Cutting planes from counting electrons and coupling spins: the valence electrons of NF at 2.20 Å

NF, with its nuclei 2.20 Å apart along z. We keep 12 electrons in 8 atom-centred combinations of ROHF/cc-pVTZ orbitals of the triplet, and freeze the other 4. They are 1 = s(F), 2 = s(N), 3 = px(F), 4 = py(F), 5 = p(N→F), 6 = p(F→N), 7 = px(N), 8 = py(N).

H = Σ h_pq E_pq + ½ Σ (pq|rs)(E_pq E_rs − δ_qr E_ps), where E_pq = a_p†a_q + b_p†b_q, and a and b annihilate up and down electrons. Our bounds are for this finite model, defined by these rounded integrals, with h_pq = h_qp, (pq|rs) = (qp|rs) = (rs|pq) and all others zero. Repulsion integrals under 3 were replaced by their mean field. All energies are in millihartree.
h11 = −7577, h22 = −5091, h33 = −6728, h44 = −6728, h55 = −4809, h66 = −6786, h77 = −4672, h88 = −4672, h12 = 8, h15 = −23, h16 = −265, h25 = −340, h26 = 37, h37 = 10, h48 = 10, h56 = 73
(11|11) = 911, (11|22) = 225, (11|33) = 862, (11|44) = 862, (11|55) = 254, (11|66) = 842, (11|77) = 227, (11|88) = 227, (22|22) = 711, (22|33) = 229, (22|44) = 229, (22|55) = 678, (22|66) = 251, (22|77) = 702, (22|88) = 702, (33|33) = 889, (33|44) = 801, (33|55) = 257, (33|66) = 792, (33|77) = 231, (33|88) = 230, (44|44) = 889, (44|55) = 257, (44|66) = 792, (44|77) = 230, (44|88) = 231, (55|55) = 717, (55|66) = 288, (55|77) = 657, (55|88) = 657, (66|66) = 877, (66|77) = 252, (66|88) = 252, (77|77) = 753, (77|88) = 676, (88|88) = 753
(13|13) = 172, (14|14) = 172, (16|16) = 161, (25|25) = 134, (27|27) = 144, (28|28) = 144, (34|34) = 44, (36|36) = 45, (46|46) = 45, (56|56) = 5, (57|57) = 37, (58|58) = 37, (78|78) = 38
(11|15) = 5, (11|16) = −34, (11|25) = 39, (11|26) = −13, (11|37) = −3, (11|48) = −3, (11|56) = −18, (22|12) = −5, (22|15) = −12, (22|16) = 31, (22|25) = −20, (22|37) = −5, (22|48) = −5, (22|56) = −16, (33|15) = 3, (33|16) = 8, (33|25) = 39, (33|26) = −11, (33|37) = −3, (33|56) = −14, (44|15) = 3, (44|16) = 8, (44|25) = 39, (44|26) = −11, (44|48) = −3, (44|56) = −14, (55|12) = −5, (55|15) = −12, (55|16) = 39, (55|25) = 28, (55|37) = −3, (55|48) = −3, (55|56) = −13, (66|15) = 4, (66|16) = 40, (66|25) = 48, (66|26) = −12, (66|56) = −13, (77|12) = −6, (77|15) = −11, (77|16) = 30, (77|25) = 5, (77|37) = −5, (77|48) = −4, (77|56) = −15, (88|12) = −6, (88|15) = −11, (88|16) = 30, (88|25) = 5, (88|37) = −4, (88|48) = −5, (88|56) = −15
(12|16) = −4, (12|25) = −3, (13|27) = 5, (13|36) = 15, (13|57) = 3, (14|28) = 5, (14|46) = 15, (14|58) = 3, (15|16) = −7, (16|25) = 10, (16|56) = 6, (25|26) = −6, (25|56) = 7, (27|36) = 3, (27|57) = 9, (28|46) = 3, (28|58) = 9

How far can a lower bound on the energy E of the lowest triplet be raised by linear inequalities that can be derived by hand, with no new matrix conditions? The variational 2-RDM (two-electron reduced density matrix) lower bound, or bootstrap, is a semidefinite program. Its unknowns are the one- and two-body moments (expectation values), and it minimizes ⟨H⟩ under conditions that the true state meets. The moments that it finds, the minimizer, need not be those of any state. They can be taken real, and averaged over spin rotations and the changes of orbitals' signs that leave H unchanged. For an open shell, averaging over rotations makes the program smaller but the bound weaker. We start with the sum rules ⟨N⟩ = 12, ⟨E_pq N⟩ = 12⟨E_pq⟩ and ⟨S²⟩ = 2, and with ⟨O†O⟩ ≥ 0 for every O that removes two electrons (the P condition), adds two (Q) or moves one (G). At each step we try several further conditions, and keep the cheapest that gains at least three quarters as much as the best.

For orbital 1, say, n1 = E11, m1 = 2 − n1, q1 = n1 − 1, S1 is its spin, and z1 and s1 project on zero and single occupation. A configuration lists the number of electrons in each orbital. The upper bound comes from a truncated configuration-interaction (CI) trial state, here CI in the configurations 22221111, 22220211, 22222011, 12221211, 21222111, 22120221, 22210212, 20222211, 21221211, 22121121, 22211112 and 12222111, at −41985.976. Its main configurations, with their weights rounded down, are 22221111 85.4%, 22220211 11.9%, 22222011 0.89%, 12221211 0.52%, 21222111 0.42%, 22120221 0.17%. We build several such states with the help of full CI, which is affordable here, and pick one with a small error. Full CI also guides the search, by showing how much is left to gain. Numbers are computed in floating point unless they are called proved. Proved bounds are rounded outwards. Unproved energies and gains can be off by 1 in their last digit, as we round them so that they add up. Working uses the printed numbers, an expectation value given without working uses the unrounded moments, and a 0 may be a small number rounded.

Step 1. P, Q and G give −41992.950, which leaves a gap of 6.974. We show a few of the moments, rounded, in units of 10⁻⁴. We mostly pick ones that differ a lot from the trial state's, or that a test below depends on.
moment | meaning | trial state | minimizer
q8 | excess electrons in py(N) | 24 | −18
z2 | s(N) empty | 17 | 43
m4q8 | holes in py(F) times excess electrons in py(N) | 24 | 75
S2·S7 | spin correlation of s(N) and px(N) | 8 | 25
S5·S6 | spin correlation of p(N→F) and p(F→N) | −4832 | −5949
S6·S7 | spin correlation of p(F→N) and px(N) | −2763 | −2132
E65 | an electron from p(N→F) to p(F→N) | 5202 | 5633
Against the trial state, the minimizer changes the terms of H that move no electrons by +2.96. Among the others, it saves most on moving an electron from p(N→F) to p(F→N) (−6.98).

To find the numbered tests, we scan thousands of simple inequalities at the minimizer, and pick a few that it breaks, favouring short ones with a large estimated gain. For contrast, we sometimes add one that it meets.

(1) The spin of px(N) can couple to s(N) only while that holds one electron, and S2·S7 is −¾ in a singlet and ¼ in a triplet. So S2·S7 ≤ ¼ s2.
⟨¼ s2 − S2·S7⟩ = ¼(46) − 25 = −13.5, which is impossible. The trial state gives 4.1. Mixing in 13.5/17.6 ≈ 77% of the trial state would repair it, so alone it can close at most that much of the gap.

(2) Let F be the part of H on p(N→F), p(F→N) and px(N), with the mean field of electrons outside (2 in orbital 1, 2 in orbital 2, 2 in orbital 3, 2 in orbital 4, 1 in orbital 8), which makes h55 = −1412.5, h66 = −1431, h77 = −1379, h56 = −53, h57 = 0 and h67 = 0.
Diagonalizing it for each number of electrons and spin that can occur there, and rounding down to eighths, shows that F is at least: (0, 0) 0, (1, ½) −1475.625, (2, 0) −2583.25, (2, 1) −2569.625, (3, ½) −3114.625, (3, 3/2) −3067.5, (4, 0) −3061.25, (4, 1) −3111.625, (5, ½) −2564.875, (6, 0) −1394.
With X = n5 + n6 + n7 − 3 and T = S5 + S6 + S7, it follows that F ≥ L = −3095.875 − 206 X + 240 X² − 25 T². This is a subsystem constraint.
As plain numbers, the minimizer has ⟨F⟩ = −3112.6, ⟨X⟩ = 0.0426, ⟨X²⟩ = 0.043 and ⟨T²⟩ = 0.7961, so ⟨F − L⟩ = −3112.6 + 3095.875 + 206(0.0426) − 240(0.043) + 25(0.7961) ≈ 1.63, so it holds. The trial state gives 9.38.

(3) X = m4 − q8, or 3 less the electrons in py(F) and py(N), takes integer values, so X² ≥ X.
⟨X⟩ = ⟨m4 − q8⟩ = 111 − (−18) = 129
⟨X²⟩ = ⟨1 + m4 + 2 z4 − s8 − 2 m4q8⟩ = 10000 + 111 + 2(0) − 9935 − 2(75) = 26
⟨½X(X − 1)⟩ = ½(26) − ½(129) = −51.5, which is impossible. The trial state gives 0.

(4) W = 3 S5·S6 − 5 S5·S8 vanishes unless p(N→F) has an unpaired electron. If only orbital 6 has one too, W ≥ −9/4, and if only 8 has, W ≥ −5/4. If both have, W is −½ in the quartet and −3 or 4 in the doublets. So W ≥ −3 s5.
⟨3 s5 + 3 S5·S6 − 5 S5·S8⟩ = 3(8475) + 3(−5949) − 5(2005) = −2447, which is impossible. The trial state gives 1514. So alone it can close at most 2447/3961 ≈ 62% of the gap.

A condition's cost is its number of Lagrange multipliers: one for an equation or inequality, and r(r + 1)/2 for each spin block with r rows, which makes 6304 for P, Q and G. Its gain is the rise in the bound when we add it and solve again.
condition | cost | gain
(1) alone | 1 | 0.080
(3) alone | 1 | 0.046
(4) alone | 1 | 1.014
(1), (3) and (4) | 3 | 1.167
(3) for every choice of orbitals | 28 | 0.095
(1) for every choice of orbitals | 56 | 0.356
(4) for every choice of orbitals | 336 | 1.208
We keep (4) alone, and the gap falls to 5.960.

Step 2.
moment | meaning | trial state | minimizer
m3q7 | holes in px(F) times excess electrons in px(N) | 24 | 113
q5q6 | excess electrons in p(N→F) times excess electrons in p(F→N) | −1302 | −1372
S5·S6 | spin correlation of p(N→F) and p(F→N) | −4832 | −5314
S6·S8 | spin correlation of p(F→N) and py(N) | −2763 | −1903
E65 | an electron from p(N→F) to p(F→N) | 5202 | 5494

(5) W = 3 S5·S6 − 5 S5·S7 vanishes unless p(N→F) has an unpaired electron. If only orbital 6 has one too, W ≥ −9/4, and if only 7 has, W ≥ −5/4. If both have, W is −½ in the quartet and −3 or 4 in the doublets. So W ≥ −3 s5.
⟨3 s5 + 3 S5·S6 − 5 S5·S7⟩ = 3(8615) + 3(−5314) − 5(2085) = −522, which is impossible. The trial state gives 1514. So alone it can close at most 522/2036 ≈ 26% of the gap.

(6) An odd number of electrons in s(N) and p(F→N) leaves a net spin. With Y = m2 − 2 q5 − q6 and T = S2 + S6, Y + 2Tz is odd, so its square is at least 1, and averaging over rotations gives 3Y² + 4T² ≥ 3.
⟨Y²⟩ = ⟨5 + m2 + 2 z2 − 4 s5 − s6 − 4 m2q5 − 2 m2q6 + 4 q5q6⟩ = 50000 + 142 + 2(48) − 4(8615) − 8289 − 4(104) − 2(100) + 4(−1372) = 1385
⟨T²⟩ = ⟨¾ s2 + ¾ s6 + 2 S2·S6⟩ = ¾(46) + ¾(8289) + 2(−24) ≈ 6203
⟨3Y² + 4T² − 3⟩ = 3(1385) + 4(6203) − 30000 = −1033, which is impossible. The trial state gives 162.

(7) X = m3 − q7, or 3 less the electrons in px(F) and px(N), takes integer values, so X² ≥ X.
⟨X⟩ = ⟨m3 − q7⟩ = 144 − (−51) = 195
⟨X²⟩ = ⟨1 + m3 + 2 z3 − s7 − 2 m3q7⟩ = 10000 + 144 + 2(0) − 9894 − 2(113) = 24
⟨½X(X − 1)⟩ = ½(24) − ½(195) = −85.5, which is impossible. The trial state gives 0.

condition | cost | gain
(5) alone | 1 | 0.113
(6) alone | 1 | 0.136
(7) alone | 1 | 0.105
(7) for every choice of orbitals | 28 | 0.225
(3) for every choice of orbitals | 28 | 0.225
(1) for every choice of orbitals | 56 | 0.356
(6) for every choice of orbitals | 168 | 0.214
(5) for every choice of orbitals | 336 | 0.194
The last addition has raised the gain of (3) for every choice of orbitals from 0.095 to 0.225. We keep (1) for every choice of orbitals, and the gap falls to 5.604.

Step 3.
moment | meaning | trial state | minimizer
q6 | excess electrons in p(F→N) | 1218 | 1519
m3q7 | holes in px(F) times excess electrons in px(N) | 24 | 114
S5·S6 | spin correlation of p(N→F) and p(F→N) | −4832 | −5361
S6·S8 | spin correlation of p(F→N) and py(N) | −2763 | −1806
E65 | an electron from p(N→F) to p(F→N) | 5202 | 5482

(8) An odd number of electrons in s(N) and px(F) leaves a net spin. With Y = m2 + m3 − 2 q7 − 1 and T = S2 − S3, Y + 2Tz is odd, so 3Y² + 4T² ≥ 3.
⟨Y²⟩ = ⟨5 − m2 − m3 + 4 q7 + 2 z2 + 2 z3 − 4 s7 + 2 m2m3 − 4 m2q7 − 4 m3q7⟩ = 50000 − 120 − 141 + 4(−56) + 2(37) + 2(0) − 4(9891) + 2(26) − 4(46) − 4(114) = 9437
⟨T²⟩ = ⟨¾ s2 + ¾ s3 − 2 S2·S3⟩ = ¾(47) + ¾(141) − 2(−1) = 143
⟨3Y² + 4T² − 3⟩ = 3(9437) + 4(143) − 30000 = −1117, which is impossible. The trial state gives 286. So alone it can close at most 1117/1403 ≈ 80% of the gap.

(9) X = q5 + q6, the electrons in p(N→F) and p(F→N) less 2, takes integer values, so X² ≥ X.
⟨X⟩ = ⟨q5 + q6⟩ = −942 + 1519 = 577
⟨X²⟩ = ⟨2 − s5 − s6 + 2 q5q6⟩ = 20000 − 8639 − 8310 + 2(−1371) = 309
⟨½X(X − 1)⟩ = ½(309) − ½(577) = −134, which is impossible. The trial state gives 17.

(10) W = 8 S5·S6 + 5 S6·S7 vanishes unless p(F→N) has an unpaired electron. If only orbital 5 has one too, W ≥ −6, and if only 7 has, W ≥ −15/4. If both have, W is 13/4 in the quartet and −27/4 or ¼ in the doublets. So W ≥ −(27/4) s6.
⟨(27/4) s6 + 8 S5·S6 + 5 S6·S7⟩ = (27/4)(8310) + 8(−5361) + 5(−3095) = −2270.5, which is impossible. The trial state gives 5607. So alone it can close at most 2270.5/7877.5 ≈ 29% of the gap.

A triangle inequality says that the probabilities of an occupation pattern on three spin orbitals and of its opposite have a nonnegative sum.
condition | cost | gain
(8) alone | 1 | 0.102
(9) alone | 1 | 0.192
(10) alone | 1 | 0.035
(9) for every choice of orbitals | 28 | 0.259
(7) for every choice of orbitals | 28 | 0.259
(3) for every choice of orbitals | 28 | 0.259
(8) for every choice of orbitals | 168 | 0.175
(10) for every choice of orbitals | 336 | 0.035
all triangle inequalities | 1120 | 0.086
We keep (9) for every choice of orbitals, and the gap falls to 5.345.

In one more step we solve with 5 conditions, but the one that we would keep narrows the gap by under 1%. We stop without it.

Erdahl's T1 condition is ⟨O†O + OO†⟩ ≥ 0 for any sum O of products of three annihilators. The three-body terms cancel. T2 is like T1, but for products of a creator followed by two annihilators. T2′ extends T2 by letting each of its two squares add its own single annihilators, on any of the same orbitals, to O.
These three additions cost 85, and close 23% of the gap. Leaving out each addition in turn would lose 1.185, 0.390 and 0.259. For comparison, P, Q and G would leave 2.624 with all of T1 at a cost of 15792, or 0.514 with all of T2′ at a cost of 164856. On top of all of T2′, our inequalities would add next to nothing.

For the member of the multiplet with Sz = S, which S₊ annihilates, instead of the average over rotations, P, Q and G alone would cost 18200 and leave an energy gap of 0.707.

For the conditions that we kept, the Lagrange multipliers write H as a constant plus terms with nonnegative expectation values (a sum-of-squares certificate, too long to print). Rounding them and the trial state, checking in exact arithmetic and rounding the result outwards proves −41991.322 ≤ E ≤ −41985.976.
Evaluating the certificate in the trial state shows where the remaining gap is, rounded so as to add up: 0.283 in P, 0.832 in Q, 2.813 in G, 1.189 in (4), 0.189 in (1) for every choice of orbitals and 0.039 in (9) for every choice of orbitals. Full CI gives −41986.461, so 0.485 of the gap is the trial state's own error.